Dicke model of 2 qubits with a direct dipole coupling

N = 2 qubits with Pauli matrices X, Y, Z couple to an untruncated mode through q = a + a† and y = ΣXᵢ/√N. In units of a's quantum,
H = a†a + 0.75ΣZᵢ + 0.4qy + 0.5y².
Enclose the ground energy E over all spin sectors, and ⟨q²⟩.

Bounds and percentage ranges are rounded outwards (lower ends down, upper ends up), and product states' energies are rounded up. Gaps and percentage errors come from the printed numbers.

With |A|² = A†A, a†a = |a − a†|²/4 + q²/4 − 1/2, so the commuting coordinates x = (q, y) have the potential xᵀKx/4, with K = [1, 0.8; 0.8, 2]. The qubits' splitting is Δ = 1.5. If their total spin were an oscillator (Holstein–Primakoff), the squared frequencies would be the eigenvalues of diag(1, 1.5)(K + diag(0, 1.5)), so z² − 6.25z + 4.29 = 0 and z ≈ 0.785, 5.47. The unrounded roots estimate E as (Σ√z − 2.5)/2 − 1.5 ≈ −1.1381. A product state with ⟨X⟩ = 0, and each mode in its best Gaussian state, gives E ≤ −1.0000. Ritz's method on 243 permutation-symmetric states about it gives E ≤ −1.1194, a gain of C ≈ 0.119.

From below, subtract |A|²/4 for one operator A on each mode and each qubit, as if the ground state were a Gaussian in x.
For a: A = (a − a†) + 0.94q + 0.28y. Its commutator leaves (0.94 − 1)/2 = −0.03.
For a qubit: A = −icY + 0.89(X − y/√2) + (0.32q + 1.64y)/√2. Its own X has the weight 0.89 + (1.64 − 0.89)/2 = 1.265, so c = 1.5/1.265 ≈ 1.18577 makes the commutator supply 0.75Z. In the sum over the group, Σ(X − y/√N)² = N − y² and its cross terms cancel, so the group costs 2(c² + 0.89²)/4 ≤ 1.0991.
Let W's rows be the linear forms in x that end each A. What is left of K is
K + diag(0, 0.89²) − WᵀW = [0.014, 0.012; 0.012, 0.0241].
That is positive semidefinite, with the nonzero pivots 0.014, 0.014, so E ≥ −0.03 − 1.0991 = −1.1291.

With more digits, and with parts of W left out:
restriction | lower bound | gap/C | time
no x in the mode's A (adiabatic) | −1.582 | 3.9 | 10 ms
W diagonal | −1.469 | 2.9 | 10 ms
no q in the qubits' A | −1.199 | 0.67 | 10 ms
no y in the mode's A | −1.144 | 0.21 | 10 ms
no restriction | −1.1221 | 0.023 | 10 ms
The oscillator estimate is too low by 13% to 16% of C.

Re-optimized squares give H + 0.05q² ≥ −1.0691 and H − 0.05q² ≥ −1.1824. Subtracting E ≤ −1.1194 and dividing shows 1.006 ≤ ⟨q²⟩ ≤ 1.26 in the ground state, where a's vacuum has 1.

With one thing changed, and C taken afresh in each row:
change | product state's ⟨X⟩ | its energy | oscillator estimate | E | gap/C
mode–qubit couplings × 0.25 | 0 | −1.00000 | −1.10635 | [−1.08353, −1.08336] | 0.0020
× 0.5 | 0 | −1.00000 | −1.11243 | [−1.09082, −1.09017] | 0.0072
× 0.75 | 0 | −1.0000 | −1.1228 | [−1.1035, −1.1019] | 0.016
× 1.5 | 0 | −1.0000 | −1.1875 | [−1.1839, −1.1775] | 0.036
× 2 | 0.275 | −1.001 | −1.282 | [−1.311, −1.290] | 0.073
each N × 4 | 0 | −5.50000 | −5.63813 | [−5.63491, −5.63394] | 0.0072
each N × 20 | 0 | −29.50000 | −29.63813 | [−29.63752, −29.63732] | 0.0015